The ground-state spin of Cr₈Ni₃Cu as a 12-site fragment of the kagome lattice

Sites 1, 2, 3, 6, 7, 8, 10, 11 are Cr³⁺ (s = 3/2); sites 4, 5, 9 are Ni²⁺ (s = 1); site 12 is Cu²⁺ (s = 1/2). H = Σ J Sᵢ·Sⱼ over 16 bonds (model values, cm⁻¹):
J = 12 on 1–3, 1–4, 2–5, 2–6, 3–4, 4–7, 5–6, 5–7, 7–8, 7–9, 8–9, 9–10, 9–11, 10–11
J = 10 on 11–12
J = 8 on 4–5
Without diagonalizing, which total spin from 1/2 to 31/2 has the least energy E(S)? M is the total Sᶻ.

Bounds are rounded outwards (lower ones down, upper ones up) unless marked “about”. Differences and the percentage come from the printed bounds.

Lieb–Mattis fails on the loop 1–3–4–1, with its 3 antiferromagnetic bonds. A best collinear state turns 2, 3, 7, 11 down and frustrates 1–4, 4–5, 5–6, 8–9, 9–10, for an energy −303.5 + 2×80 = −143.5 and |M| = 7/2. Others tie with it at |M| = 1/2, 3/2 and 5/2. A matrix-product state certifies E(1/2) ≤ −248.51. Any sector with a lower bound above that is out.

Split H − 24M into solvable pieces, whose minima add up to a lower bound. S(A) sums the spins on the sites A, and a ⊗ b → c gives the sizes of two spins and of their sum. M′ is a piece's own M:
  2 S₇·S₈ − 4M′ is least at 3/2 ⊗ 3/2 → 1: 2×(−2.75) − 4×1 = −9.5
  2 S₁₁·S₁₂ is least at 3/2 ⊗ 1/2 → 1: 2×(−1.25) = −2.5
  4 S₇·S(4,5) is least at 3/2 ⊗ 2 → 1/2: 4×(−4.5) = −18
  4 S₉·S(10,11) is least at 1 ⊗ 3 → 2: 4×(−4) = −16
  2 S₉·S(7,10,11) is least at 1 ⊗ 9/2 → 7/2: 2×(−5.5) = −11
  2 S₉·S(8,10,11) is least at 1 ⊗ 9/2 → 7/2: 2×(−5.5) = −11
  8 S₁₁·S(10,12) − 20M′ is least at 3/2 ⊗ 2 → 3/2: 8×(−3) − 20×(3/2) = −54
  6 S(1,3,4)² − 24M′ is least at spin 1: 6×2 − 24×1 = −12; likewise S(2,5,6)²
  4 S(4,5,7)² is least at spin 1/2: 4×0.75 = 3
  5 S(7,8,9)² − 20M′ is least at spin 1: 5×2 − 20×1 = −10
  2 S(9,10,11)² − 4M′ is least at spin 0: 2×0 − 4×0 = 0
Bonds in several pieces get their full J: 8 + 4 = 12 on 4–7, 10–11; 10 + 2 = 12 on 7–8, 7–9, 8–9; 2×4 + 2×2 = 12 on 9–10, 9–11; 8 + 2 = 10 on 11–12 (and bonds equivalent by symmetry). The pieces' fields total 24 on 1…6; 20 + 4 = 24 on 7…11; 20 on 12. The field missing on single spins costs at most 4×(1/2) = 2. Subtract the squares' s(s+1) terms, 211.5. The sum is −9.5 − 2.5 − 18 − 16 − 11 − 11 − 54 − 2×12 + 3 − 10 − 2 − 211.5 = −366.5, so at M = S, E(S) ≥ −366.5 + 24S. That reaches −248.51 at S ≈ 4.92, and excludes S ≥ 11/2.

A moment bound minimizes ⟨H⟩ requiring only ⟨O†O⟩ ≥ 0 for spin polynomials O of a given degree (at degree 3, scalars and vectors on connected sites), and that S² acts as S(S+1) in the moments used. Optimality adds two facts about a sector's lowest state: ⟨[H, Sᵢ·Sⱼ×Sₖ]⟩ = 0, and ⟨[O, [H, O]]⟩ ≥ 0 for O = Σ c Sᵢ·Sⱼ. Certified bounds on E(S) (costs are for S = 1/2), with a dash where one wasn't run:
S | multiplets | degree 1 (32 moments, <0.1 s) ≥ | degree 2 (694, 0.6 s) ≥ | + optimality (694, 1 s) ≥ | + degree 3 (1892, 5 s) ≥ | trial ≤
1/2 | 29,027 | −294.12 | −253.85 | −253.07 | −249.99 | −248.51
3/2 | 52,013 | −293.99 | −250.84 | −249.88 | −246.86 | −243.98
5/2 | 64,892 | −290.55 | −243.67 | – | – | –
7/2 | 66,694 | −284.01 | −232.74 | – | – | –
9/2 | 59,406 | −274.42 | −218.48 | – | – | –
The spins not listed are already excluded.

Degree 1 removes none; degree 2 removes S = 5/2, 7/2 and 9/2; optimality removes none; degree 3 removes S = 3/2. E(1/2) is enclosed to 1.48 cm⁻¹ (0.60% of 248.51). So the ground state has S = 1/2. The lowest level of another spin lies between −246.86 + 248.51 = 1.65 and −243.98 + 249.99 = 6.01 cm⁻¹ higher. In H − hM, no higher spin crosses before h = 1.65 cm⁻¹, about 1.8 T at g = 2 (0.9337 cm⁻¹ per tesla).

Uncertified, symmetrized ⟨Sᵢ·Sⱼ⟩ at S = 1/2 in the last relaxation (trial state in brackets), for one bond of each symmetry class: −2.91 (−2.75) on 1–3, −0.78 (−0.86) on 1–4, 0.41 (0.40) on 4–5, −1.55 (−1.52) on 4–7, −2.59 (−2.54) on 7–8, −0.12 (−0.18) on 7–9, −1.24 (−1.23) on 8–9, −1.13 (−1.13) on 9–10, −0.08 (0.08) on 9–11, −2.91 (−3.03) on 10–11, −1.18 (−1.18) on 11–12.